Uncertainty principles compared for a quadratic-plus-octic potential in three dimensions

(a) A particle in three dimensions has H = −∇² + V with V = 4r⁸ − 4r² (ħ²/2m = 1). E₀ is its lowest energy. Find which inequalities for the kinetic energy T bound E₀, and how well.
(b) E₀ is its lowest energy with angular momentum ℓ = 1. The rest is as in (a).
(c) E₀ is its lowest energy with angular momentum ℓ = 2. The rest is as in (a).

Bounds are rounded outwards (lower ones down, upper ones up). Gaps and percentages come from the rounded numbers as printed.

(a) The ground state has no node, so work among radial states. Here ∇²ψ = ψ″ + 2ψ′/r, with weight r².

The radial field r^q has divergence (q + 2)r^(q − 1), so Cauchy–Schwarz gives 4T⟨r^(2q)⟩ ≥ (q + 2)²⟨r^(q − 1)⟩². The power means ⟨r^k⟩^(1/k) grow with k.

Hardy, q = −1. T ≥ (1/4)⟨1/r²⟩, so H ≥ U = 4r⁸ − 4r² + 1/(4r²), and
  r²(U + 25/16) = 4r¹⁰ − 4r⁴ + 25r²/16 + 1/4 = (r² − 2/3)²(4r⁶ + 16r⁴/3 + 333r²/64 + 9/16) + 25r⁶/192 + r⁴/216 ≥ 0
gives E₀ ≥ −25/16 > −1.57.

Coulomb, q = 0. With s = 1/⟨1/r⟩, T ≥ 1/s². But ⟨r²⟩ ≥ s² points the wrong way for −4r², so the minimum of 4s⁸ − 4s² + 1/s², about −0.4162, is not shown to be a bound.

Heisenberg, q = 1. With s = √⟨r²⟩, T ≥ 9/(4s²), while ⟨r⁸⟩ ≥ s⁸ and ⟨r²⟩ = s². So ⟨H⟩ ≥ F = 4s⁸ − 4s² + 9/(4s²), and
  s²(F − 6/5) = 4s¹⁰ − 4s⁴ − 6s²/5 + 9/4 = (s² − 4/5)²(4s⁶ + 32s⁴/5 + 192s²/25 + 24/125) + 4(s² − 363/500)² + 294/15625 ≥ 0
gives E₀ ≥ 6/5 = 1.2.

Upper bound. The mean energy of any trial state is at least E₀. The state ψ = e^(−ar²/2) has ⟨rⁿ⁺²⟩/⟨rⁿ⟩ = (n + 3)/(2a), and kinetic energy 3a/2. So ⟨H⟩ = 3a/2 + 945/(4a⁴) − 6/a, which has a minimum near a = 3.42, and a = 3 gives E₀ ≤ 9/2 + 35/12 − 2 = 65/12 < 5.42.

A more flexible state does better. Take ψ = (1 + 10r²/3)φ with φ = e^(−5r²/2), so that ψ′/φ = 5r/3 − 50r³/3. Averaging over the normalized φ², ⟨rⁿ⁺²⟩/⟨rⁿ⟩ = (n + 3)/10, so ⟨r²⟩ = 3/10, ⟨r⁴⟩ = 3/20, ⟨r⁶⟩ = 21/200, ⟨r⁸⟩ = 189/2000, ⟨r¹⁰⟩ = 2079/20000 and ⟨r¹²⟩ = 27027/200000. Then
  norm = ⟨100r⁴/9 + 20r²/3 + 1⟩ = 5/3 + 2 + 1 = 14/3
  kinetic = ⟨2500r⁶/9 − 500r⁴/9 + 25r²/9⟩ = 175/6 − 25/3 + 5/6 = 65/3
  potential = ⟨400r¹²/9 + 80r¹⁰/3 + 4r⁸ − 400r⁶/9 − 80r⁴/3 − 4r²⟩ = 3003/500 + 693/250 + 189/500 − 14/3 − 4 − 6/5 = −533/750
and E₀ ≤ (65/3 − 533/750)/(14/3) = 15717/3500 < 4.50.

So 1.20 ≤ E₀ ≤ 4.50, a gap of 54% of the zero-point energy (6.15). Numerically (uncertified) E₀ ≈ 4.265. On the same scale the lower bounds −1.57 and 1.20 miss it by 95% and 50%, and the upper bounds 5.42 and 4.50 by 19% and 3.8%.

(b) Writing ψ = rYf(r), with Y a spherical harmonic, makes f a radial function in 5 dimensions, with ∇²f = f″ + 4f′/r and weight r⁴.

The radial field r^q has divergence (q + 4)r^(q − 1), so Cauchy–Schwarz gives 4T⟨r^(2q)⟩ ≥ (q + 4)²⟨r^(q − 1)⟩².

Hardy, q = −1. T ≥ (9/4)⟨1/r²⟩, so H ≥ U = 4r⁸ − 4r² + 9/(4r²), and
  r²(U − 9/8) = 4r¹⁰ − 4r⁴ − 9r²/8 + 9/4 = (r² − 3/4)²(4r⁶ + 6r⁴ + 27r²/4 + 239/192) + (289/192)(r² − 69/68)² ≥ 0
gives E₀ ≥ 9/8 > 1.1.

Coulomb, q = 0. With s = 1/⟨1/r⟩, T ≥ 4/s². But ⟨r²⟩ ≥ s² points the wrong way for −4r², so the minimum of 4s⁸ − 4s² + 4/s², about 3.393, is not shown to be a bound.

Heisenberg, q = 1. With s = √⟨r²⟩, T ≥ 25/(4s²), while ⟨r⁸⟩ ≥ s⁸ and ⟨r²⟩ = s². So ⟨H⟩ ≥ F = 4s⁸ − 4s² + 25/(4s²), and
  s²(F − 47/8) = 4s¹⁰ − 4s⁴ − 47s²/8 + 25/4 = (s² − 9/10)²(4s⁶ + 36s⁴/5 + 243s²/25 + 958/125) + 47s²/1000 + 527/12500 ≥ 0
gives E₀ ≥ 47/8 > 5.8.

Upper bound. The state f = e^(−ar²/2) has ⟨rⁿ⁺²⟩/⟨rⁿ⟩ = (n + 5)/(2a), and kinetic energy 5a/2. So ⟨H⟩ = 5a/2 + 3465/(4a⁴) − 10/a, which has a minimum near a = 4.07, and a = 4 gives E₀ ≤ 10 + 3465/1024 − 5/2 = 11145/1024 < 10.9.

A more flexible state does better. Take f = (1 + 6r²)φ with φ = e^(−3r²), so that f′/φ = 6r − 36r³. Averaging over the normalized φ², ⟨rⁿ⁺²⟩/⟨rⁿ⟩ = (n + 5)/12, so ⟨r²⟩ = 5/12, ⟨r⁴⟩ = 35/144, ⟨r⁶⟩ = 35/192, ⟨r⁸⟩ = 385/2304, ⟨r¹⁰⟩ = 5005/27648 and ⟨r¹²⟩ = 25025/110592. Then
  norm = ⟨36r⁴ + 12r² + 1⟩ = 35/4 + 5 + 1 = 59/4
  kinetic = ⟨1296r⁶ − 432r⁴ + 36r²⟩ = 945/4 − 105 + 15 = 585/4
  potential = ⟨144r¹² + 48r¹⁰ + 4r⁸ − 144r⁶ − 48r⁴ − 4r²⟩ = 25025/768 + 5005/576 + 385/576 − 105/4 − 35/3 − 5/3 = 5435/2304
and E₀ ≤ (585/4 + 5435/2304)/(59/4) < 10.1.

So 5.8 ≤ E₀ ≤ 10.1, a gap of 37% of the height above the bottom of the well (11.7). Numerically (uncertified) E₀ ≈ 9.77. On the same scale the lower bounds 1.1 and 5.8 miss it by 74% and 34%, and the upper bounds 10.9 and 10.1 by 9.7% and 2.8%.

(c) Writing ψ = r²Yf(r), with Y a spherical harmonic, makes f a radial function in 7 dimensions, with ∇²f = f″ + 6f′/r and weight r⁶.

The radial field r^q has divergence (q + 6)r^(q − 1), so Cauchy–Schwarz gives 4T⟨r^(2q)⟩ ≥ (q + 6)²⟨r^(q − 1)⟩².

Hardy, q = −1. T ≥ (25/4)⟨1/r²⟩, so H ≥ U = 4r⁸ − 4r² + 25/(4r²), and
  r²(U − 47/8) = 4r¹⁰ − 4r⁴ − 47r²/8 + 25/4 = (r² − 9/10)²(4r⁶ + 36r⁴/5 + 243r²/25 + 958/125) + 47r²/1000 + 527/12500 ≥ 0
gives E₀ ≥ 47/8 > 5.8.

Coulomb, q = 0. With s = 1/⟨1/r⟩, T ≥ 9/s². But ⟨r²⟩ ≥ s² points the wrong way for −4r², so the minimum of 4s⁸ − 4s² + 9/s², about 8.931, is not shown to be a bound.

Heisenberg, q = 1. With s = √⟨r²⟩, T ≥ 49/(4s²), while ⟨r⁸⟩ ≥ s⁸ and ⟨r²⟩ = s². So ⟨H⟩ ≥ F = 4s⁸ − 4s² + 49/(4s²), and
  s²(F − 61/5) = 4s¹⁰ − 4s⁴ − 61s²/5 + 49/4 = (s² − 1)²(4s⁶ + 8s⁴ + 12s² + 59/5) + (1/5)(s² − 3/2)² ≥ 0
gives E₀ ≥ 61/5 = 12.2.

Upper bound. The state f = e^(−ar²/2) has ⟨rⁿ⁺²⟩/⟨rⁿ⟩ = (n + 7)/(2a), and kinetic energy 7a/2. So ⟨H⟩ = 7a/2 + 9009/(4a⁴) − 14/a, which has a minimum near a = 4.65, and a = 5 gives E₀ ≤ 35/2 + 9009/2500 − 14/5 = 45759/2500 < 18.4.

So 12.2 ≤ E₀ ≤ 18.4, a gap of 33% of the height above the bottom of the well (18.6). Numerically (uncertified) E₀ ≈ 16.75. On the same scale the lower bounds 5.8 and 12.2 miss it by 59% and 24%, and the upper by 8.9%.